Density-matrix bounds for HCCBO as B–C1–C2 bends, (8e, 8o)

The model geometry is linear, with these bond lengths in Å: B–O 1.21; B–C1 1.49; C1–C2 1.21; C2–H 1.07. From there the angle B–C1–C2 is set to θ = 90°, 105°, 120°, 135°, 150°, 165° and 180°, the two arms turning rigidly. At each point H is the Coulomb Hamiltonian of 8 electrons in the 8 natural orbitals of a ¹A′ CASSCF/cc-pVDZ solution, with 9 inner orbitals (9 a′) kept full. This finite model is defined by its integrals in double precision, and its lower bounds say nothing about the continuum.

Orbitals at 165° (Cs labels; main atomic weights):
1 (a′): in-plane π(B–O); O 2p 70%, B 2p 26%
2 (a″): π(B–O); O 2p 69%, B 2p 26%
3 (a″): π(C1–C2); C1 2p 47%, C2 2p 46%
4 (a′): in-plane π(C1–C2); C1 2p 47%, C2 2p 46%
5 (a′): in-plane π*(C1–C2); C2 2p 48%, C1 2p 32%
6 (a″): π*(C1–C2); C2 2p 47%, C1 2p 32%
7 (a′): in-plane π*(B–O, B–C1); B 2p 52%, O 2p 15%, non-valence 13%
8 (a″): π*(B–O, B–C1); B 2p 51%, C1 2p 16%, non-valence 13%

E(θ) is H's lowest singlet eigenvalue, in millihartree (mEh) from −175.864 hartree. The correlation energy will mean its depth below the restricted Hartree–Fock solution of H that is reached from Φ, the closed-shell determinant of these orbitals with most weight in that state. How do the lower bounds hold up along this path, and do MP2 or coupled cluster fall below them?

Energy bounds are rounded outwards (lower ones down, upper ones up), and MP2, CCSD and CCSD(T) energies towards E. The bounds' gaps, and the percentages that follow, come from the printed numbers.

⟨H⟩ is linear in the one- and two-electron density matrices (the moments), so its minimum under conditions that every state obeys is a lower bound, here certified in interval arithmetic. The minimizing moments are called the optimum. With annihilators a, occupations n = a†a and their total N, ⟨B†B⟩ ≥ 0 for any linear combination B of monomials aa (D), a†a† (Q) or a†a (G). For aaa (T1) or a†aa (T2), the three-electron terms cancel in ⟨B†B + BB†⟩ ≥ 0. The moments are spin-invariant, and obey the sum rules ⟨X(N − 8)⟩ = ⟨XS_z⟩ = 0 for X = 1 or a†a.

Full CI gives the trial state Ψ (¹A′), which is numerically exact, so the gaps below are the lower bounds' own slack.
θ | natural occupations | weight of Φ | correlation energy | E ≤
90° | 1.96 1.96 1.94 1.93 0.07 0.06 0.04 0.03 | 0.90 | 135 | −85.808
105° | 1.96 1.96 1.94 1.92 0.08 0.07 0.04 0.04 | 0.90 | 141 | −103.067
120° | 1.96 1.96 1.93 1.92 0.08 0.07 0.04 0.04 | 0.89 | 144 | −118.450
135° | 1.96 1.96 1.93 1.92 0.08 0.07 0.04 0.04 | 0.89 | 145 | −130.406
150° | 1.96 1.96 1.93 1.93 0.08 0.07 0.04 0.04 | 0.89 | 144 | −138.715
165° | 1.96 1.96 1.93 1.93 0.07 0.07 0.04 0.04 | 0.90 | 143 | −143.775
180° | 1.96 1.96 1.93 1.93 0.07 0.07 0.04 0.04 | 0.90 | 143 | −145.546

Lower bounds, with each gap as a share of the correlation energy:
θ | DQ | DQG | DQG+T1 | DQG+T1+T2
90° | −1388 (965%) | −97.02 (8.3%) | −90.39 (3.4%) | −86.865 (0.78%)
105° | −1602 (1063%) | −113.49 (7.4%) | −107.36 (3.0%) | −104.209 (0.81%)
120° | −1763 (1142%) | −127.94 (6.6%) | −122.75 (3.0%) | −119.674 (0.85%)
135° | −1872 (1201%) | −139.24 (6.1%) | −134.87 (3.1%) | −131.685 (0.88%)
150° | −1940 (1251%) | −147.19 (5.9%) | −143.32 (3.2%) | −140.015 (0.90%)
165° | −1975 (1281%) | −152.11 (5.8%) | −148.50 (3.3%) | −145.077 (0.91%)
180° | −1986 (1287%) | −153.85 (5.8%) | −150.32 (3.3%) | −146.847 (0.91%)
mean seconds | 0.2 | 0.3 | 0.7 | 5.8

Next is the DQG optimum, uncertified. An eigenvalue is the least value of a condition's mean square over B with coefficients of norm 1 (– if above −10⁻⁵).
θ | DQG gap | largest difference from Ψ's occupations | T1 eigenvalue | T2 eigenvalue | gap closed by T1
90° | 11.212 | 0.012 | −0.013 | −0.022 | 59%
105° | 10.423 | 0.012 | −0.013 | −0.023 | 59%
120° | 9.49 | 0.011 | −0.012 | −0.021 | 55%
135° | 8.834 | 0.0095 | −0.010 | −0.017 | 49%
150° | 8.475 | 0.0090 | −0.0097 | −0.015 | 46%
165° | 8.335 | 0.0093 | −0.0090 | −0.013 | 43%
180° | 8.304 | 0.0094 | −0.0087 | −0.013 | 43%

At 90°, where the DQG gap is largest in mEh, Ψ has the leading weights |22220000⟩ 0.901, |22202000⟩ 0.020, |22111100⟩ 0.014 (digits are occupations of that point's natural orbitals, in order). The DQG optimum violates T1, for example on orbitals 4 [in-plane π(C1–C2)], 5 [in-plane π*(C1–C2)] and 8 [in-plane π*(B–O)]. For B = a₈↑a₅↑a₄↑ (braces are anticommutators), {B†, B} = n₄↑n₅↑n₈↑ + (1−n₄↑)(1−n₅↑)(1−n₈↑) = 1 − n₄↑ − n₅↑ − n₈↑ + n₄↑n₅↑ + n₄↑n₈↑ + n₅↑n₈↑ has the mean 0.002 in Ψ, but −0.003 in that optimum. Alone, this inequality gives E ≥ −96.92, closing 0.9% of the gap.

That optimum also violates T2, for example on orbitals 3 [π(C1–C2)], 4 [in-plane π(C1–C2)] and 5 [in-plane π*(C1–C2)]. Take B₁ = a†₃↓a₅↓a₄↑ and B₂ = a†₃↑a₅↑a₄↑.
rounded mean of | Ψ | DQG
{B₁†, B₁} = (1−n₃↓)n₄↑n₅↓ + n₃↓(1−n₄↑)(1−n₅↓) = n₃↓ − n₃↓n₄↑ − n₃↓n₅↓ + n₄↑n₅↓ | 0.0086 | 0.0013
{B₂†, B₂} = (1−n₃↑)n₄↑n₅↑ + n₃↑(1−n₄↑)(1−n₅↑) | 0.0067 | −0.0004
{B₁†, B₂} = −[n₄↑ + (1−n₄↑)]a†₃↑a†₅↓a₅↑a₃↓ = −a†₃↑a†₅↓a₅↑a₃↓ | −0.0029 | −0.0038
The last column's −0.0004 for B₂ is already impossible, and the cross term makes it worse. For B = B₁ + B₂, ⟨B†B + BB†⟩ = 0.0013 − 0.0004 − 2×0.0038 = −0.0067, against 0.0095 in Ψ. Alone, this 2×2 block gives E ≥ −96.99, closing 0.3% of the gap.

At 165°, Ψ has the leading weights |22220000⟩ 0.896, |22111100⟩ 0.019, |22202000⟩ 0.015. The DQG optimum violates T2, for example on orbitals 3 [π(C1–C2)], 4 [in-plane π(C1–C2)], 5 [in-plane π*(C1–C2)], 6 [π*(C1–C2)], 7 [in-plane π*(B–O, B–C1)] and 8 [π*(B–O, B–C1)]. Take B₁ = a†₅↓a₆↑a₄↑, B₂ = a†₇↓a₈↑a₄↑ and B₃ = a†₄↓a₄↑a₃↑.
rounded mean of | Ψ | DQG
{B₁†, B₁} = n₄↑(1−n₅↓)n₆↑ + (1−n₄↑)n₅↓(1−n₆↑) = n₅↓ − n₄↑n₅↓ + n₄↑n₆↑ − n₅↓n₆↑ | 0.0403 | 0.0416
{B₂†, B₂} = n₄↑(1−n₇↓)n₈↑ + (1−n₄↑)n₇↓(1−n₈↑) | 0.0162 | 0.0127
{B₃†, B₃} = n₃↑n₄↑(1−n₄↓) + (1−n₃↑)(1−n₄↑)n₄↓ | 0.0083 | 0.0075
{B₁†, B₂} = [n₄↑ + (1−n₄↑)]a†₆↑a†₇↓a₈↑a₅↓ = a†₆↑a†₇↓a₈↑a₅↓ | 0.0019 | 0.0019
{B₁†, B₃} = −[n₄↑ + (1−n₄↑)]a†₄↓a†₆↑a₅↓a₃↑ = −a†₄↓a†₆↑a₅↓a₃↑ | −0.0137 | −0.0178
{B₂†, B₃} = −[n₄↑ + (1−n₄↑)]a†₄↓a†₈↑a₇↓a₃↑ = −a†₄↓a†₈↑a₇↓a₃↑ | 0.0024 | 0.0055
For B = B₁ − B₂ + 2B₃, the last column gives ⟨B†B + BB†⟩ = 0.0416 + 0.0127 + 4×0.0075 − 2×0.0019 − 4×0.0178 − 4×0.0055 = −0.0127, against 0.0215 in Ψ. Alone, this 3×3 block gives E ≥ −152.04, closing 0.8% of the gap.

That optimum also violates T1, for example on orbitals 3 [π(C1–C2)], 6 [π*(C1–C2)] and 8 [π*(B–O, B–C1)]. For B = a₈↑a₆↑a₃↑, {B†, B} = n₃↑n₆↑n₈↑ + (1−n₃↑)(1−n₆↑)(1−n₈↑) = 1 − n₃↑ − n₆↑ − n₈↑ + n₃↑n₆↑ + n₃↑n₈↑ + n₆↑n₈↑ has the mean 0.001 in Ψ, but −0.002 in that optimum. Alone, this inequality gives E ≥ −152.07, closing 0.5% of the gap.

At 180°, Ψ has the leading weights |22220000⟩ 0.897, |22111100⟩ 0.018, |22022000⟩ 0.014. The DQG optimum violates T2, for example on orbitals 3, 4 [π(C1–C2)], 5, 6 [π*(C1–C2)] and 7, 8 [π*(B–O, B–C1)]. Take B₁ = a†₆↓a₅↑a₄↑, B₂ = a†₈↓a₇↑a₄↑ and B₃ = a†₄↓a₄↑a₃↑.
rounded mean of | Ψ | DQG
{B₁†, B₁} = n₄↑n₅↑(1−n₆↓) + (1−n₄↑)(1−n₅↑)n₆↓ = n₆↓ + n₄↑n₅↑ − n₄↑n₆↓ − n₅↑n₆↓ | 0.0394 | 0.0405
{B₂†, B₂} = n₄↑n₇↑(1−n₈↓) + (1−n₄↑)(1−n₇↑)n₈↓ | 0.0165 | 0.0128
{B₃†, B₃} = n₃↑n₄↑(1−n₄↓) + (1−n₃↑)(1−n₄↑)n₄↓ | 0.0086 | 0.0079
{B₁†, B₂} = [n₄↑ + (1−n₄↑)]a†₅↑a†₈↓a₇↑a₆↓ = a†₅↑a†₈↓a₇↑a₆↓ | 0.0020 | 0.0019
{B₁†, B₃} = −[n₄↑ + (1−n₄↑)]a†₄↓a†₅↑a₆↓a₃↑ = −a†₄↓a†₅↑a₆↓a₃↑ | −0.0136 | −0.0177
{B₂†, B₃} = −[n₄↑ + (1−n₄↑)]a†₄↓a†₇↑a₈↓a₃↑ = −a†₄↓a†₇↑a₈↓a₃↑ | 0.0026 | 0.0055
For B = B₁ − B₂ + 2B₃, the last column gives ⟨B†B + BB†⟩ = 0.0405 + 0.0128 + 4×0.0079 − 2×0.0019 − 4×0.0177 − 4×0.0055 = −0.0117, against 0.0215 in Ψ. Alone, this 3×3 block, the better of two tried, gives E ≥ −153.79, closing 0.7% of the gap.

MP2, CCSD (iterated from the CISD amplitudes) and CCSD(T) are floating-point values for the same H, on the restricted Hartree–Fock solution that Φ relaxes to.
θ | HOMO–LUMO gap (hartree) | MP2 | CCSD | CCSD(T)
90° | 0.63 | −62.0 | −83.8 | −84.81
105° | 0.64 | −78.4 | −100.9 | −101.97
120° | 0.64 | −94.2 | −116.3 | −117.27
135° | 0.65 | −107.0 | −128.3 | −129.18
150° | 0.65 | −116.3 | −136.6 | −137.48
165° | 0.66 | −122.2 | −141.7 | −142.54
180° | 0.66 | −124.3 | −143.4 | −144.32
All the values shown lie above the upper bounds, and so above E.

One point's lower bound and another's upper bound enclose E(90°) − E(180°), which the trial energies put at 59.738.
conditions | at least | at most | width over that
DQG | −97.02 − (−145.546) = 48.526 | −85.808 − (−153.85) = 68.042 | 33%
DQG+T1 | −90.39 − (−145.546) = 55.156 | −85.808 − (−150.32) = 64.512 | 16%
DQG+T1+T2 | −86.865 − (−145.546) = 58.681 | −85.808 − (−146.847) = 61.039 | 3.9%
DQG+T1+T2 proves that 180° is the lowest of these points in this orbital space, whereas DQG+T1 cannot rule out 165°.